Weighted clusters for the spin-1/2 Heisenberg model on the rhombus-decorated CdSO₄ net, J = (1, 0.5)

Spins 1/2 sit on the infinite CdSO₄ net with every bond replaced by two paths of two bonds. Its 3D cell has ten sites (A1, A2, B1 to B4, C1 to C4), and B1(−1,0,0) is B1 shifted by (−1,0,0) cells. Each cell's 16 bonds form two symmetry classes:
class 1, J₁ = 1: A1–B1, A1–B1(−1,0,0), A1–B4, A1–B4(1,0,0), A2–B2, A2–B2(0,−1,0), A2–B3, A2–B3(0,−1,0) (making one-dimensional strands)
class 2, J₂ = 0.5: A1–C1, A1–C2, A1–C3, A1–C4(0,0,1), A2–C1, A2–C2, A2–C3(0,0,−1), A2–C4 (making one-dimensional strands)
H = Σ J Sᵢ·Sⱼ counts each bond once, with ħ = 1. Bound the ground-state energy per site, e.

Bounds are rounded outwards (lower ones down, upper ones up), and a tiny safety margin can shift even round values. Unless stated otherwise, gaps and percentages come from the printed numbers.

Let c₁, c₂ be the means of ⟨S·S⟩ over each class. Then e = 0.8 c₁ + 0.4 c₂. Adding angular momenta shows 4c₁ ≥ −3/2 on a four-arm star (A1, B1, B4, B1(−1,0,0), B4(1,0,0)) and 4c₁ + 4c₂ ≥ −5/2 on an eight-arm star. Multiplying by 0.1 and 0.1 and summing gives e ≥ −0.4000.

Any state bounds e from above. These repeat a unit along the given cell vectors, perhaps with commuting or disjoint gates on top, so that interval arithmetic can evaluate them on the infinite lattice.
optimized unit | repeated by | e ≤
ten unentangled spins | (1,0,0) (0,1,0) (0,0,1) | −0.3 + 10⁻⁶
ten spins with 16 commuting gates exp(−iθSᶻSᶻ), one a bond, in local axes | (1,0,0) (0,1,0) (0,0,1) | −0.3717
two 10-site clusters | (1,1,0) (1,−1,0) (0,0,1) | −0.3549
one 16-site and one 4-site cluster joined by three 4-site gates | (1,0,0) (0,2,0) (0,0,1) | −0.3727

For Anderson's cluster bound, spread one cell's total couplings, 8 for c₁ and 4 for c₂, over the matching terms in a cluster, to make an operator W. Averaged over its symmetry copies, ⟨W⟩ = 10e in the ground state, so e ≥ λ/10 for its lowest eigenvalue λ. The weights can be tuned, and other terms added with weights that cancel over equivalent places, since neither changes that average. These are six of 50 clusters tried with tuned weights, each the best trade-off of bound and simplicity in its size range, except V, picked as a weaker contrast:
I, A1 with four of its eight neighbours: A1, B1(−1,0,0), C1, C3, B1
II, a class-2 bond with six of its eight neighbours: A1, C1, C2, A2, B1, B1(−1,0,0), B4, B4(1,0,0)
III, A1 with its eight neighbours and two further sites: A1, B1, B4, B1(−1,0,0), B4(1,0,0), A1(1,0,0), A1(−1,0,0), C1, C2, C3, C4(0,0,1)
IV, a class-1 bond with its eight neighbours and three further sites: A1, B1, B4(1,0,0), A1(1,0,0), B1(−1,0,0), B4, C1, C3, A1(−1,0,0), C2, C4(0,0,1), B1(1,0,0), B4(2,0,0)
V, C1 with its two neighbours and ten further sites: C1, A1, A2, C3, C3(0,0,−1), C4, C4(0,0,1), A1(0,0,−1), A2(0,0,1), B1, B3, B1(−1,0,0), B3(0,−1,0)
VI, A1 with its eight neighbours and six further sites: A1, B1, B4, B1(−1,0,0), B4(1,0,0), A1(1,0,0), A1(−1,0,0), C1, C2, C3, C4(0,0,1), B1(1,0,0), B4(−1,0,0), B1(−2,0,0), B4(2,0,0)

The table has certified lower bounds on e, with the number of free weights in brackets. The gap is from a row's best bound to the best trial state's energy, relative to that energy's magnitude, 0.3727.
cluster | sites | bonds by class | equal weights | tuned weights | added pair terms | added four-site terms | gap | seconds
I | 5 | 2+2 | −0.4702 | none free | none free | none free | 26% | <0.1
II | 8 | 4+4 | −0.4322 | −0.4001 (1) | none free | none free | 7.4% | 0.2
III | 11 | 8+4 | −0.4303 | −0.3834 (1) | none free | none free | 2.9% | 0.2
IV | 13 | 10+4 | −0.4148 | −0.3824 (4) | −0.3800 (14) | not run | 2.0% | 0.9
V | 13 | 4+10 | −0.5060 | −0.4614 (4) | −0.4610 (11) | −0.4610 (90) | 24% | 28
VI | 15 | 12+4 | −0.4056 | −0.3817 (2) | −0.3795 (6) | not run | 1.8% | 6
On VI, tuned weights close 73% of the gap from −0.4056 and added pair terms 6.7%. The 11 sites of III beat the 13 of V by 0.0776.

Number the sites of IV from 1 to 13. Each row's terms share its weight evenly.
for | terms | equal weight | mean in a ground state of that W | tuned weight
c₁ | 1–2, 1–3 | 1.6 | −0.278 | 3.6
c₁ | 1–5, 1–6 | 1.6 | −0.256 | 3.6
c₁ | 2–4, 3–4 | 1.6 | −0.352 | 0.4
c₁ | 4–12, 4–13 | 1.6 | −0.393 | 0.2
c₁ | 5–9, 6–9 | 1.6 | −0.488 | 0.2
c₂ | 1–7, 1–8, 1–10, 1–11 | 4 | −0.330 | 4
Equal weights let c₁ be −0.488 on 5–9 but −0.256 on the equivalent 1–5. Tuning gives these two terms the weights 0.10 and 1.8, and both means become −0.344 in a mixture of the tuned W's lowest states. For total Sᶻ = 3/2, 5/2, 7/2, 9/2, 11/2, W's lowest levels are −3.8241, −3.8241, −3.8241, −3.7121, −3.3710, and no other sector goes below the least of them. With these rounded weights, interval Cholesky factorization proves W ≥ −3.8242, so e ≥ −0.3825. The table's −0.3824 comes from a separate certificate, with the weights tuned to seven decimals.

That optimum still tells apart operators that the lattice makes equivalent. Added terms equalize the sets (a) and (b) in turn, each the best of up to four tried, using three of the ten further free weights.
set | added terms | mean just before its turn | weight
(a) | S·S on 1–12, 1–13 | −0.186 | 0.57
(a) | S·S on 2–9, 3–9 | −0.286 | −0.27
(a) | S·S on 4–5, 4–6 | −0.252 | −0.3
(b) | S·S on 2–5, 3–6 | 0.234 | −0.41
(b) | S·S on 2–12, 3–13 | 0.240 | 0.41
The six earlier weights are now 3.67, 3.7, 0.3, 0.07, 0.26, 4. With this rounding, W ≥ −3.8000, so e ≥ −0.3800, a gain of 0.0025. With unrounded weights, the two steps bring 93% and 7% of the gain.

The best lower bound is the table's entry for VI with added pair terms, whose certificate isn't printed. So −0.3795 ≤ e ≤ −0.3727, which is 0.0727 to 0.0795 below the unentangled state's −0.3. Quantum Monte Carlo on 1440 sites at temperature 1/40 gives an uncertified −0.3767 ± 0.0001, 41% of the way from the lower bound to the upper.
uncertified mean | optimum of cluster VI | best trial state | difference × coefficient in e
c₁ | −0.3397 | −0.3414 | −0.0014
c₂ | −0.2692 | −0.2492 | 0.0080
The last column adds up to 0.0066, which differs from cluster VI's gap of 0.0068 owing to rounding.

Retuning cluster IV, without added terms, at other values of J₂ gives these bounds, beside its uncertified means:
J₂ | e ≥ | c₁ | c₂
−0.1 | −0.3116 | −0.37 | 0.21
0.1 | −0.3083 | −0.37 | −0.18
0.3 | −0.3421 | −0.36 | −0.23
0.7 | −0.4272 | −0.33 | −0.29
0.9 | −0.4751 | −0.32 | −0.31
1.3 | −0.5772 | −0.29 | −0.33
Used as a trial state at another J₂, the original ground state has energy e + (0.8 c₂)(J₂ − 0.5), which can't be below that row's bound. Since e ≤ −0.3727, J₂ = 1.3 gives c₂ ≥ (−0.5772 + 0.3727)/0.64 ≥ −0.320 and J₂ = 0.1 gives c₂ ≤ (−0.3083 + 0.3727)/(−0.32) ≤ −0.201.